Inner projections for two particles on a sphere, with dipolar repulsion

Two spin-½ fermions on the surface of a sphere in ℝ³ have H = −½(∇₁² + ∇₂²) + V, with V = 30/r³ along the chord r, for unit radius. E is the lowest level of symmetry ¹D°, whose states are functions of r times (x₁y₂ − x₂y₁)(z₁ − z₂) + (x₁z₂ − x₂z₁)(y₁ − y₂).

Bounds are rounded outwards (lower ones down, upper ones up). Gaps come from the printed numbers.

Write the state as f(r) times the free state with orbital momenta 1 and 2. On f, H = 4 + K + V, and means ⟨…⟩ have the weight r⁵(4 − r²) on [0, 2]. Here Krᵏ = ¼k(k + 8) rᵏ − k(k + 4) rᵏ⁻², so Kr = −5/r + (9/4)r and Kr² = −12 + 5r². Its levels are 0, 5, 12, 21, … ⟨Krᵏ⟩ = 0 and ⟨r⟩ = 32/21 give ⟨r⁻¹⟩ = 24/35, ⟨r²⟩ = 12/5, ⟨r³⟩ = 128/33, ⟨r⁴⟩ = 32/5, ⟨r⁵⟩ = 1536/143, ⟨r⁶⟩ = 128/7 and ⟨r⁷⟩ = 2048/65.

Schwarz's inequality gives V ≥ |g⟩⟨g|/⟨g²/V⟩ for any g. Choosing g = (K − ε)f makes this weaker repulsion solvable: it lifts as many of K's levels above ε as the quadratic form G = ⟨fg⟩ + ⟨g²/V⟩ has negative directions. Try f = 1, with Kf = 0 and 1/V = r³/30:
⟨r³f²⟩ = ⟨r³⟩ = 128/33.
So G = (64/495)ε² − ε, negative from 0 to 7.734. K's next level is 5, so this proves only E − 4 ≥ 5.

At ε = 7.192, two levels must be lifted:
f = 1 + 0.5371r − 0.6681r²
g = −2.6855/r + 0.8252 − 2.6543482r + 1.4644752r²
⟨fg⟩ ≈ −0.6564
⟨g²/V⟩ ≈ 0.2322;
f = 1 − 2.565r + 1.702r²
g = 12.825/r − 27.616 + 12.67623r − 3.730784r²
⟨fg⟩ ≈ ⟨12.825/r − 60.512125 + 105.33942r − 83.247746r² + 31.144404r³ − 6.3497944r⁴⟩ ≈ −10.8314
⟨g²/V⟩ ≈ ⟨5.4826875r − 23.61168r² + 36.259625r³ − 26.527605r⁴ + 12.224849r⁵ − 3.1528184r⁶ + 0.46395831r⁷⟩ ≈ 10.8302.
G ≈ [[−0.4242, −0.000420], [−0.000420, −0.0012]] is negative definite, so E − 4 ≥ 7.192. Bazley's projection on 1, 2, 4, 8 and 16 of K's eigenfunctions gives 5.000, 7.160, 7.197968, 7.19806219 and 7.198062516.

Building f from the first n of 1, r, r², …, with Rayleigh–Ritz in the same, encloses E − 4. Gaps are relative to V's shift of this level, about 7.20.
n | lower | upper | gap | time
2 | 7.05 | 7.72 | 9.3% | 10 ms
3 | 7.192 | 7.216 | 0.33% | 10 ms
4 | 7.19799 | 7.19817 | 0.0025% | 10 ms
6 | 7.1980619 | 7.1980650 | 4.3×10⁻⁵% | 20 ms
8 | 7.198062499 | 7.198062526 | 3.8×10⁻⁷% | 30 ms
So, with Bazley's lower bound, 11.198062516 ≤ E ≤ 11.198062526.